Levels of the smeared Cornell potential for bottomonium, bounded by its classical partition function

In the continuum in three dimensions, H = −0.2∇² + V(r), in GeV and GeV⁻¹, for two quarks of mass 5, with V(r) = −0.6 erf(2r)/r + 0.18r. Bound the lowest level E for ℓ = 0, 1, 2, 6, 7, 8 and 9, from integrals of the Boltzmann factor e^(−tV). Errors, in brackets, are relative to the kinetic energy.

Bounds are rounded outwards (lower ones down, upper ones up). Errors come from the printed numbers, unless stated otherwise.

Dividing out r^ℓ makes each of these levels a ground state in D = 3 + 2ℓ dimensions. There the classical partition function is Z = cJ/(0.2t)^(D/2), with J = ∫r^(D−1) e^(−tV) dr and c = 2^(1−D)/Γ(D/2). Golden–Thompson gives e^(−tE) ≤ Z for every t (Symanzik's bound). One can instead bound the kinetic energy by the density's entropy (log-Sobolev), and then use Gibbs' variational principle. That raises the bound to E ≥ (D ln(e/2) − ln Z)/t, which is exact for an oscillator. For comparison, Hardy's inequality gives E ≥ min[V + 0.05(D − 2)²/r²]. From above, ψ = e^(−tV/2) has the energy ⟨V⟩ + 0.05t²⟨V′²⟩, where V′ = 0.18 + 0.6 erf(2r)/r² − 2.4e^(−4r²)/(√π r). Integrals are enclosed in interval arithmetic, and errors are measured from the middle of a validated node count's interval.

For ℓ = 0, D = 3, c = 1/(2√π) and −0.1195 < E < −0.1194, with a kinetic energy near 0.339.
- Hardy's inequality gives the minimum of V + 0.05/r², at r ≈ 0.44, so E ≥ −0.736 (182%).
- Symanzik, at t = 5.4: J ≈ 34.42 and ln Z ≈ 2.158, so E ≥ −0.400 (83%).
- Log-Sobolev, at t = 4.9: J ≈ 25.444, so tE is at least about 0.9206 − 2.0013, and E ≥ −0.221 (30%). Numerically, Gibbs' step causes 86% of the unrounded error.
- The trial state, at t = 4.2: ⟨V⟩ ≈ −0.1946 and ⟨V′²⟩ ≈ 0.540286, so E ≤ 0.282 (118%).

The log-Sobolev bound in the other sectors:
ℓ | c | t | J | ln Z | lower
1 | 1/(12√π) | 6.9 | 58.118 | 0.2000 | 0.193 (28%)
2 | 1/(120√π) | 9 | 178.84 | −2.2306 | 0.486 (17%)
6 | 1/(17297280√π) | 15 | 194420 | −13.3002 | 1.193 (2.3%)
7 | 1/(518918400√π) | 16 | 2062600 | −15.98693 | 1.3252 (1.7%)
8 | 1/(17643225600√π) | 17 | 2.37864×10⁷ | −18.80722 | 1.4492 (1.4%)
9 | 1/(670442572800√π) | 18 | 2.91875×10⁸ | −21.76154 | 1.5669 (1.2%)

The other two lower bounds, the trial state's upper bound, and the true level with its uncertified kinetic energy:
ℓ | Hardy | Symanzik | trial state | E between | ⟨T⟩
1 | 0.025 (76%) | −0.021 (89%) | 0.692 (116%) | 0.2888 and 0.2889 | 0.347
2 | 0.372 (49%) | 0.255 (82%) | 0.848 (83%) | 0.5485 and 0.5486 | 0.359
6 | 1.091 (23%) | 0.911 (60%) | 1.258 (11%) | 1.2044 and 1.2045 | 0.490
7 | 1.227 (20%) | 1.026 (59%) | 1.373 (7.4%) | 1.33415 and 1.33416 | 0.525
8 | 1.354 (18%) | 1.132 (58%) | 1.489 (5.7%) | 1.45697 and 1.45698 | 0.559
9 | 1.476 (17%) | 1.232 (58%) | 1.603 (4.9%) | 1.57416 and 1.57417 | 0.593

Hardy beats Symanzik for ℓ = 1, 2, 6, 7, 8 and 9, but never beats log-Sobolev here.